A positive trion: a lower bound from the local energy, built term by term

Particles 1, 2 and 3 move with masses 4, 4 and 1 and charges 1, 1 and −1, and their centre of mass is at rest. The distances of 1 and 2 from 3 are a and b, and from each other u. Throughout, ∇² stands for Σ∇ᵢ²/mᵢ and ∇f·∇g for Σ∇ᵢf·∇ᵢg/mᵢ, summed over the moving particles. E is the ground-state energy. In units with ħ = 1, in which the Coulomb energy of unit charges at unit distance is 1,
  H = −∇²/2 + V, with V = −1/a − 1/b + 1/u.
A large variational calculation gives E ≈ −0.430096 (computed), and the continuum starts at −0.4. The task is to prove a lower bound without a basis set.

Use Hylleraas's coordinates s = a + b, t = a − b and u. Let p = ab, and let c = (a² + b² − u²)/(2ab) be the cosine of the angle at 3. So V = 1/u − s/p, and the configurations are |t| ≤ u ≤ s. The lowest state is unique and has no nodes, so it is a function of s, t and u that is even in t. With Δ = ∇²,
  |∇s|² = 5/2 + 2c, |∇t|² = 5/2 − 2c, |∇u|² = 1/2, ∇s·∇t = 0, ∇s·∇u = s(1 − c)/(4u), ∇t·∇u = t(1 + c)/(4u), Δs = 5s/(2p), Δt = −5t/(2p), Δu = 1/u.

The local energy of φ = exp(−S) is
  W = Hφ/φ = V + ΔS/2 − |∇S|²/2.
For any state ψ of this form, integration by parts gives ⟨ψ|H − W|ψ⟩ = ∫|∇ψ − ψ∇φ/φ|²/2 ≥ 0, so E ≥ inf W (Barta's inequality). Here S must be finite inside the region. It may have cusps, but no kink across a surface, which would add a delta function to W. W is concave in the coefficients of S, so optimizing them is a convex problem with one constraint for each configuration, and only a few constraints are active. Adding a multiple of f to S changes W at the rate Δf/2 − ∇S·∇f. It can raise the best bound by at most its coefficient times the sum of these rates, weighted by the active constraints' Lagrange multipliers. Limits are for ε → 0⁺. Where W diverges, the constraint is that its leading coefficient is not negative, and the rates are those of that coefficient. The rates use the printed coefficients. Multipliers and optimized values are only computed. The multipliers add up to 1, apart from those where W diverges, and negligible ones are left out. “Proved” means that W ≥ the bound, with its denominators cleared, was verified rigorously for all configurations by Bernstein subdivision. Proved bounds are rounded down, and the gaps and their percentages come from the bounds and E as printed.

Start with S = αs + βu, for which
  W = (β + 2)/(2u) − 5α²/4 − β²/4 − αβs(1 − c)/(4u) + (5α − 4)s/(4p) − α²c.
With β = 0 and α = 0.8, E ≥ −1.44 is proved, which leaves a gap of 1.0 to the computed E.
At the optimum, the active constraints are:
  (1) s = 2/ε, t = 1/ε, u = 1/ε (both far away, in line on the same side of 3): W → −9α²/4 − β²/4, multiplier 1
  (2) s = 5 + ε, t = 5, u = 5 (particle 2 at 3, in line on the same side of 3): εW → 5α/2 − 2, multiplier 1.4

Each new term comes from a scan of simple ones, with constants sized from the variational wave function. Every candidate in turn is added, with all the coefficients roughly optimized, and one is picked by how much of the gap it closes, with a penalty for a long Δf. The other candidates shown are sampled afterwards, favouring those that gain, but leaving out any that beat it or nearly tie. Pairs of the candidates shown are tried too, though some may be skipped. A pair is kept only if it looks clearly better than those tried that include the term picked and have no tiny coefficient. The search also tries dropping a term that it added earlier, or changing any constant in it. These tries are reported only when they are adopted.

Round 1. About 90 candidates are tried for a term γf, including these:
  f = t²u/s², Δf = t²(1 + 2c)/(s²u) + u(5 − 4c)/s² + 3t²u(5 + 4c)/s⁴ − 10t²u/(s²p).
  f = ln(10 + s + u), Δf = 1/(u(10 + s + u)) + 5s/(2p(10 + s + u)) − (3 + 2c)/(10 + s + u)² + s(c − 1)/(2u(10 + s + u)²).
  f = t²/(s + u), Δf = (5 − 4c)/(s + u) − 5t²/(p(s + u)) − t²(2 + c)/(u(s + u)²) − 5st²/(2p(s + u)²) + st²(1 − c)/(u(s + u)³) + 2t²(3 + 2c)/(s + u)³.
  f = t⁴/s³, Δf = 6t²(5 − 4c)/s³ + 6t⁴(5 + 4c)/s⁵ − 35t⁴/(2s³p).
With all the coefficients optimized again:
  f | rates at (1), (2) | weighted sum | best γ | bound
  t²u/s² | 0.9, −10 | −13 | −0.055 | −1.20
  ln(10 + s + u) | 0, 0.13 | 0.18 | no gain (meaning under about 1% of what is left to gain)
  t²/(s + u) | 0.4, −3.1 | −3.9 | −0.15 | −1.00
  t⁴/s³ | 0.68, −18 | −25 | −0.016 | −1.26
Keep t²/(s + u), so that S = αs + βu + γt²/(s + u).
With γ = −0.15, β = 0.5 and α = 0.62, E ≥ −1.02 is proved, which leaves a gap of 0.59.
At the optimum, the active constraints are:
  (1) s = 1/ε + 5, t = 1/ε, u = 1/ε (particle 1 far away, in line on the same side of 3): W → −9α²/4 + 9αγ/8 − β²/4 − 3βγ/8 − 9γ²/32 + α/2 − 5γ/8 − 2/5, multiplier 1
  (2) s = 2ε, t = ε, u = 2ε (both at 3, in line on opposite sides of 3): εW → 10α/3 + β/4 + 19γ/192 − 13/6, multiplier 0.72
  (3) s = 5 + ε, t = 5, u = 5 (particle 2 at 3, in line on the same side of 3): εW → 5α/2 − 25γ/8 − 2, multiplier 0.016
Constraint (1) lies on s = 1/ε + ℓ, t = 1/ε, u = 1/ε for some ℓ, where
  W → (20α − 25γ − 16)/(8ℓ) − 9(α − 0.25γ)²/4 − (β + 0.75γ)²/4.

Round 2. About 90 candidates are tried for a term δf, including these:
  f = t²/(10 + u²), Δf = (5 − 4c)/(10 + u²) − 5t²/(p(10 + u²)) − t²(5 + 2c)/(10 + u²)² + 4t²u²/(10 + u²)³.
  f = ln(2 + s), Δf = 5s/(2p(2 + s)) − (5 + 4c)/(2(2 + s)²).
  f = t²/(20 + u²), Δf = (5 − 4c)/(20 + u²) − 5t²/(p(20 + u²)) − t²(5 + 2c)/(20 + u²)² + 4t²u²/(20 + u²)³.
One more from the sample is left out, because its weighted sum of rates is unreliable.
With all the coefficients optimized again:
  f | rates at (1), (2), (3) | weighted sum | best δ | bound
  t²/(10 + u²) | 0, 0, −0.71 | −0.011 | no gain
  ln(2 + s) | 0, 1.7, 0.36 | 1.2 | 1.0 | −0.56
  t²/(20 + u²) | 0, 0, −0.56 | −0.0090 | no gain
Keep ln(2 + s), so that S = αs + βu + γt²/(s + u) + δ ln(2 + s).
With δ = 1, γ = −0.35, β = 0.2 and α = 0.37, E ≥ −0.564 is proved, which leaves a gap of 0.13.
At the optimum, the active constraints are:
  (1) s = 6.18, t = 4.21, u = 4.38 (31° apart as seen from 3): multiplier 0.56
  (2) s = 2.22, t = 0.05, u = 1.74 (103° apart as seen from 3): multiplier 0.44
  (3) s = 1/ε + ε, t = 1/ε, u = 1/ε (particle 2 at 3, particle 1 far away, in line on the same side of 3): εW → 5α/2 − 25γ/8 − 2, multiplier 0.013

Round 3. About 80 candidates are tried for a term ηf, including these:
  f = u²/(5 + s)³, Δf = 3/(5 + s)³ + 3s(c − 1)/(5 + s)⁴ − 15su²/(2p(5 + s)⁴) + 6u²(5 + 4c)/(5 + s)⁵.
  f = su²/(20 + s² + t²).
  f = su²/(50 + s² + t²).
  f = t²/(2 + s)³, Δf = (5 − 4c)/(2 + s)³ − 5t²/(p(2 + s)³) − 15st²/(2p(2 + s)⁴) + 6t²(5 + 4c)/(2 + s)⁵.
With all the coefficients optimized again:
  f | rates at (1), (2), (3) | weighted sum | best η | bound
  u²/(5 + s)³ | 0.0066, −0.0019, 0 | 0.0029 | 16 | −0.524
  su²/(20 + s² + t²) | 0.14, 0.050, 1.3 | 0.12 | 0.15 | −0.549
  su²/(50 + s² + t²) | 0.024, 0.057, 1.3 | 0.055 | 0.14 | −0.556
  t²/(2 + s)³ | 0.0091, 0.039, 0 | 0.022 | 3.0 | −0.521
Keep t²/(2 + s)³, so that S = αs + βu + γt²/(s + u) + δ ln(2 + s) + ηt²/(2 + s)³.
With η = 3, δ = 0.95, γ = −0.42, β = 0.1 and α = 0.37, E ≥ −0.524 is proved, which leaves a gap of 0.094.
At the optimum, the active constraints are:
  (1) s = 3.51, t = 1.7, u = 2.54 (76° apart as seen from 3): multiplier 0.893
  (2) s = 1/ε² + 1/ε, t = 1/ε², u = 1/ε² (both far away, in line on the same side of 3): W → −9α²/4 + 9αγ/8 − β²/4 − 3βγ/8 − 9γ²/32, multiplier 0.1
  (3) s = 1/ε² + 1/ε, t = 1/ε², u = 1/ε² + 1/ε (both far away, in line on opposite sides of 3): W → −α²/4 − αβ/2 + αγ/4 − β²/4 + βγ/4 − 37γ²/16, multiplier 0.007
  (4) s = 2 + ε, t = 2, u = 2 (particle 2 at 3, in line on the same side of 3): εW → 5α/2 − 25γ/8 + 5δ/8 − 35η/128 − 2, multiplier 0.028

Round 4. About 80 candidates are tried for a term ζf, including these:
  f = t²/(5 + u)², Δf = (5 − 4c)/(5 + u)² − 5t²/(p(5 + u)²) − 2t²(2 + c)/(u(5 + u)³) + 3t²/(5 + u)⁴.
  f = u², Δf = 3. It makes ε²W → −ζ² at s = 1/ε, t = 0, u = 1/ε, so ζ = 0.
  f = t²/(2 + s), Δf = (5 − 4c)/(2 + s) − 5t²/(p(2 + s)) − 5st²/(2p(2 + s)²) + t²(5 + 4c)/(2 + s)³.
  f = u²/(2 + s)³, Δf = 3/(2 + s)³ + 3s(c − 1)/(2 + s)⁴ − 15su²/(2p(2 + s)⁴) + 6u²(5 + 4c)/(2 + s)⁵.
  f = u²/(s + u), Δf = (3s³ − st² − 2su² − 2t²u − 8u³)/((s + u)²(s² − t²)).
  f = u²/(2 + s)², Δf = 3/(2 + s)² + 2s(c − 1)/(2 + s)³ − 5su²/(p(2 + s)³) + 3u²(5 + 4c)/(2 + s)⁴.
  f = u³/(2 + s)², Δf = 6u/(2 + s)² + 3su(c − 1)/(2 + s)³ − 5su³/(p(2 + s)³) + 3u³(5 + 4c)/(2 + s)⁴.
With all the coefficients optimized again:
  f | rates at (1), (2), (3), (4) | weighted sum | best ζ | bound
  t²/(5 + u)² | −0.0014, 0, 0, −0.20 | −0.0069 | −0.83 | −0.517
  t²/(2 + s) | 0.042, 2.4, 4.1, −3.1 | 0.22 | 0.087 | −0.514
  u²/(2 + s)³ | 0.018, 0, 0, −0.12 | 0.013 | 1.5 | −0.509
  u²/(s + u) | 0.076, 0.62, −0.17, −0.63 | 0.11 | 0.49 | −0.496
  u²/(2 + s)² | 0.053, 0, 0, −0.31 | 0.039 | 0.58 | −0.509
  u³/(2 + s)² | 0.20, 4.6, −0.34, −0.63 | 0.62 | 0.058 | −0.505
Keep u²/(s + u), so that S = αs + βu + γt²/(s + u) + δ ln(2 + s) + ηt²/(2 + s)³ + ζu²/(s + u).
With ζ = 0.5, η = 2, δ = 1.14, γ = −0.4, β = −0.2 and α = 0.43, E ≥ −0.498 is proved, which leaves a gap of 0.068.
At the optimum, the active constraints are:
  (1) s = 3.69, t = 1.59, u = 2.68 (81° apart as seen from 3): multiplier 0.47
  (2) s = 7.6, t = 4.3, u = 4.3 (in line on the same side of 3): multiplier 0.33
  (3) s = 3.96, t = 2.93, u = 3.96 (in line on opposite sides of 3): multiplier 0.18
  (4) s = 1/ε² + 1/ε, t = 1/ε², u = 1/ε² + 1/ε (both far away, in line on opposite sides of 3): W → −α²/4 − αβ/2 + αγ/4 − αζ/4 − β²/4 + βγ/4 − βζ/4 − 37γ²/16 + γζ/8 − ζ²/16, multiplier 0.02

Round 5. About 80 candidates are tried for a term κf, including these:
  f = u²/(2 + u), Δf = 3/(2 + u) − 3u/(2 + u)² + u²/(2 + u)³.
  f = u²/(10 + u), Δf = 3/(10 + u) − 3u/(10 + u)² + u²/(10 + u)³.
  f = s², Δf = 5 + 5s²/p + 4c. It makes ε²W → −9κ² at s = 1/ε + 5, t = 0, u = 5, so κ = 0.
  f = ln(30 + t²), Δf = (5 − 4c)/(30 + t²) − 5t²/(p(30 + t²)) + 2t²(4c − 5)/(30 + t²)².
With all the coefficients optimized again:
  f | rates at (1), (2), (3), (4) | weighted sum | best κ | bound
  u²/(2 + u) | 0.00057, 0.17, −0.21, −0.34 | 0.012 | 0.89 | −0.487
  u²/(10 + u) | 0.016, 0.11, −0.10, −0.34 | 0.019 | 0.21 | −0.493
  ln(30 + t²) | 0.019, −0.084, −0.084, 0 | −0.034 | −0.26 | −0.491
Keep u²/(2 + u), so that S = αs + βu + γt²/(s + u) + δ ln(2 + s) + ηt²/(2 + s)³ + ζu²/(s + u) + κu²/(2 + u).
With κ = 0.9, ζ = 0.44, η = 1.6, δ = 1.07, γ = −0.394, β = −0.99 and α = 0.42, E ≥ −0.49 is proved, which leaves a gap of 0.060.
At the optimum, the active constraints are:
  (1) s = 4.39, t = 2.42, u = 3.2 (70° apart as seen from 3): multiplier 0.36
  (2) s = 6.5, t = 3.9, u = 3.9 (in line on the same side of 3): multiplier 0.35
  (3) s = 5.09, t = 3.91, u = 5.09 (in line on opposite sides of 3): multiplier 0.2
  (4) s = 1/ε² + 1/ε, t = 1/ε², u = 1/ε² + 1/ε (both far away, in line on opposite sides of 3): multiplier 0.08
  (5) s = 1/ε + 2, t = 1/ε, u = 1/ε + 2 (particle 1 far away, in line on opposite sides of 3): multiplier 0.01
  (6) s = ε, t = 0, u = ε (both at 3, in line on opposite sides of 3): εW → 5α + β/2 + 9γ/4 + 5δ/2 − 7ζ/8 − 3, multiplier 0.008
Constraint (5) lies on s = 1/ε + ℓ, t = 1/ε, u = 1/ε + ℓ for some ℓ, where
  W → (20α − 25γ − 5ζ − 16)/(8ℓ) − 9γ²/4 − (α + β − 0.5γ + 0.5ζ + κ)²/4.

Round 6. About 80 candidates are tried for a term νf, including these:
  f = t²/(20 + s)³, Δf = (5 − 4c)/(20 + s)³ − 5t²/(p(20 + s)³) − 15st²/(2p(20 + s)⁴) + 6t²(5 + 4c)/(20 + s)⁵.
  f = ln(20 + s² + t²), Δf = 4(150 + 3s² + 3t² + 4u²)/(20 + s² + t²)².
  f = t²/(30 + t²), Δf = (5 − 4c)/(30 + t²) − 5t²/(p(30 + t²)) + 5t²(4c − 5)/(30 + t²)² + 5t⁴/(p(30 + t²)²) + 4t⁴(5 − 4c)/(30 + t²)³.
  f = su²/(200 + s² + t²).
  f = ln(30 + t²).
  f = ln(10 + u), Δf = 1/(u(10 + u)) − 1/(2(10 + u)²).
With all the coefficients optimized again:
  f | rates at (1), (2), (3), (4), (5), (6) | weighted sum | best ν | bound
  t²/(20 + s)³ | −0.000035, −0.00011, −0.00026, 0, 0, 0 | −0.00010 | −100 | −0.481
  ln(20 + s² + t²) | −0.034, −0.26, 0.30, 0, 0, 0 | −0.043 | −0.20 | −0.481
  t²/(30 + t²) | −0.045, −0.077, −0.096, 0, 0, 0 | −0.062 | −0.39 | −0.473
  su²/(200 + s² + t²) | 0.0091, −0.0057, 0.14, −1.3, −0.64, 0 | −0.081 | −0.10 | −0.484
  ln(30 + t²) | −0.038, −0.11, −0.078, 0, 0, 0 | −0.068 | −0.39 | −0.471
  ln(10 + u) | 0.0015, 0.013, −0.018, 0, 0, 0.05 | 0.0019 | 4.7 | −0.485
Keep ln(30 + t²), so that S = αs + βu + γt²/(s + u) + δ ln(2 + s) + ηt²/(2 + s)³ + ζu²/(s + u) + κu²/(2 + u) + ν ln(30 + t²).
With ν = −0.4, κ = 1.1, ζ = 0.4, η = 2.73, δ = 1.01, γ = −0.367, β = −1.11 and α = 0.442, E ≥ −0.474 is proved, which leaves a gap of 0.044.

In all, S = 0.442s − 1.11u − 0.367t²/(s + u) + 1.01 ln(2 + s) + 2.73t²/(2 + s)³ + 0.4u²/(s + u) + 1.1u²/(2 + u) − 0.4 ln(30 + t²)
gives E ≥ −0.474. The gap is 4.3% of the first one, and 150% of the binding energy. Optimized, all the terms give −0.471, and leaving out one that was added earlier would give:
  without t²/(s + u): −1.44
  without ln(2 + s): −0.87
  without t²/(2 + s)³: −0.506
  without u²/(s + u): −0.488
  without u²/(2 + u): −0.491